Onsager's bound for 200 ions in a quartic trap

200 classical point ions move in three dimensions, each of charge q = 1. A pair at distance r has the energy qq′/r, and the trap gives each particle ρ⁴/4 − ρ²/2, where ρ is its distance from the centre. Enclose the lowest energy E₀.

Bounds are rounded outwards (lower ones down, upper ones up). Gaps come from the printed bounds.

Onsager's idea is to smear each charge over a ball of radius a. By Newton's theorem that can only lower the repulsions, and it adds the self-energy 3q²/(5a). The result is a charged fluid, whose energy is convex in its density, so it can't lie below the fluid's equilibrium.

Averaging over the ball takes ρ² to ρ² + (3/5)a² and ρ⁴ to ρ⁴ + 2a²ρ² + (3/7)a⁴. With a = 0.47 (the best in a scan by steps of 0.01), a ball in the well W = ρ⁴/4 − 1.2209ρ²/2 thus has the true trap energy minus 0.075681. In equilibrium Gauss's law puts the charge y = ρ²W′ = ρ⁵ − 1.2209ρ³ within ρ, so the fluid runs from ρ = 1.1049 to R = 2.9725, where y = 200. Its energy ∫ (y/ρ + W) dy is the rise of 0.694444ρ⁹ − 1.96216ρ⁷ + 1.34154ρ⁵ between them, which is 8869.66 with the unrounded edges and coefficients. Correcting 200 trap energies, and removing 200 self-energies of 1.2766, gives E₀ ≥ 8629.4. These other radii do worse:
a | coefficient of ρ²/2 | inner edge | outer edge | self-energy | lower bound
0.17 | −1.0289 | 1.014 | 2.958 | 3.5294 | 8288
0.27 | −1.0729 | 1.036 | 2.962 | 2.2222 | 8525
0.37 | −1.1369 | 1.066 | 2.966 | 1.6216 | 8608
0.57 | −1.3249 | 1.151 | 2.98 | 1.0526 | 8615
0.67 | −1.4489 | 1.204 | 2.989 | 0.8955 | 8576
0.87 | −1.7569 | 1.325 | 3.012 | 0.6897 | 8445

The best of 99 numerical descents gives 8629.4 ≤ E₀ ≤ 8639.7. Its particles lie at these ρ:
fluid | crystal | 2a | median distance to the nearest particle
1.10–2.97 | 45 at 1.90–1.94, 155 at 2.63–2.70 | 0.94 | 0.77

Overlapping balls account for 8.9% of the gap (uncertified, from unrounded values): 560 pairs within 0.94, the closest at 0.73. The rest is the smeared crystal's energy above the fluid's. Relative to the correlation energy, 371.8, by which the crystal undercuts the 9011.5 of a fluid in the true trap, the gap is 2.8%.